Random isotopes in a harmonic fluorite lattice: the zero-point energy

Atoms of mass 1 on the infinite fluorite lattice (fcc A sites, bonded to B sites in all the tetrahedral holes) have one displacement x each. An A site (1/3 of all) has 8 neighbours, and a B site has 4 neighbours. A bond costs ½K(x_i − x_j)², with K = 1, and each site has a tether ½x². Independently, with probability 1/5, each B atom has its mass multiplied by 4.
Bound the quantum ground-state energy per atom, e, with ħ = 1.

Bounds and ranges, including those in percent, are rounded outwards (lower ends down, upper ends up). Gaps and other percentages come from the printed bounds.

Let ξ = 1 or 1/4 be the factor on a B atom's inverse mass, so that ξ_k = ⟨ξᵏ⟩ = 0.85, 13/16, 0.803125, 205/256. With D the force-constant matrix in mass-weighted coordinates, e = ½ tr √D per atom. This is 1.2239530 to 1.2239531 if every ξ = 1, and 0.8591356 to 0.8591357 if every ξ = 1/4. It is jointly concave in the ξ's and, as a trace norm, jointly convex in their square roots. By Jensen's inequality, the uniform crystal with ξ = 0.85 gives e ≤ 1.166779, and that with ξ = 0.81 = ⟨√ξ⟩² gives e ≥ 1.150707. With Φ the force constants, D has the spectrum of D′ = √Φ M⁻¹ √Φ, which is linear in the ξ's. Raising one ξ lowers D′^(−1/2), and with it the slope of e in any other, so e is also concave in the probability. Two pure domains thus give e ≥ 4/5 × 1.2239530 + 1/5 × 0.8591356 ≥ 1.150989.

At most μ₀ = 1 mode per atom can have ω > 0. The moments μ_k = tr Dᵏ per atom are sums over closed walks on the atoms. Staying has the weight 9/m on A and 5/m on B, and stepping along a bond −K/m. Using one B atom j times brings a factor ξ_j:
μ₁ = 3 + (10/3)ξ₁ = 35/6
μ₂ = 27 + (16/3)ξ₁ + (50/3)ξ₂ = 45.075
μ₃ = 243 + 72ξ₁ + 40ξ₂ + (250/3)ξ₃ = 193741/480
μ₄ = 2187 + 864ξ₁ + (1504/3)ξ₂ + (160/3)ξ₁² + (800/3)ξ₃ + (1250/3)ξ₄ = 3915.0921875

Now 2e sums ω over the modes, and μ_k sums ω²ᵏ. By Hölder's inequality, e ≤ ½√(μ₀μ₁) ≤ 1.2077 and e ≥ ½√(μ₁³/μ₂) ≥ 1.0492. Polynomials that are nonnegative for ω ≥ 0 and have no odd power beyond ω, summed over the modes, do better:
(ω − 2)²(ω − 3)²(ω² + 10ω + 31) = ω⁶ − 32ω⁴ + 583ω² − 1500ω + 1116 ≥ 0, so 3000e ≤ 1116μ₀ + 583μ₁ − 32μ₂ + μ₃, or e ≤ 1.1594.
ω(ω − 2)²(ω − 3)²(31ω³ + 310ω² + 1111ω + 1500) = 31ω⁸ − 842ω⁶ + 8623ω⁴ − 50004ω² + 54000ω ≥ 0, so 108000e ≥ 50004μ₁ − 8623μ₂ + 842μ₃ − 31μ₄, or e ≥ 1.1249.

Such polynomials with n double roots need the moments up to μ_2n, and the best roots are Gauss nodes. The moments are exact, from an expansion in the fluctuations of ξ with the listed number of terms.
n | μ_2n/μ_(2n−1) | terms | e ≥ | e ≤ | gap/upper bound | seconds from n − 1 to n
2 | 9.70 | 289 | 1.1310 | 1.1581 | 2.3% | 0.002
3 | 10.4 | 1618 | 1.1417 | 1.1524 | 0.93% | 0.005
4 | 10.7 | 8328 | 1.14907 | 1.15123 | 0.19% | 0.01
5 | 10.9 | 41065 | 1.15032 | 1.15108 | 0.066% | 0.07
6 | 11.1 | 197120 | 1.150887 | 1.151038 | 0.013% | 0.4
7 | 11.2 | 934229 | 1.150957 | 1.151029 | 0.0063% | 2
The moments haven't caught up with the lower bound from uniform crystals, and 1.150989 ≤ e ≤ 1.151029.

The random mixture lies at most 0.0035% above two pure domains. At other probabilities, with n = 6 or the domains for the lower bound:
probability | μ₁ | μ₂ | e ≥ | e ≤ | excess over domains
0.1 | 73/12 | 47.0375 | 1.187471 (domains) | 1.187500 | at most 0.0025%
0.25 | 137/24 | 44.09375 | 1.132748 (domains) | 1.132806 | at most 0.0051%
0.5 | 61/12 | 39.1875 | 1.041544 (domains) | 1.041632 | at most 0.0085%
0.75 | 107/24 | 34.28125 | 0.950339 (domains) | 0.950410 | at most 0.0074%
0.9 | 49/12 | 31.3375 | 0.895617 (domains) | 0.895652 | at most 0.0039%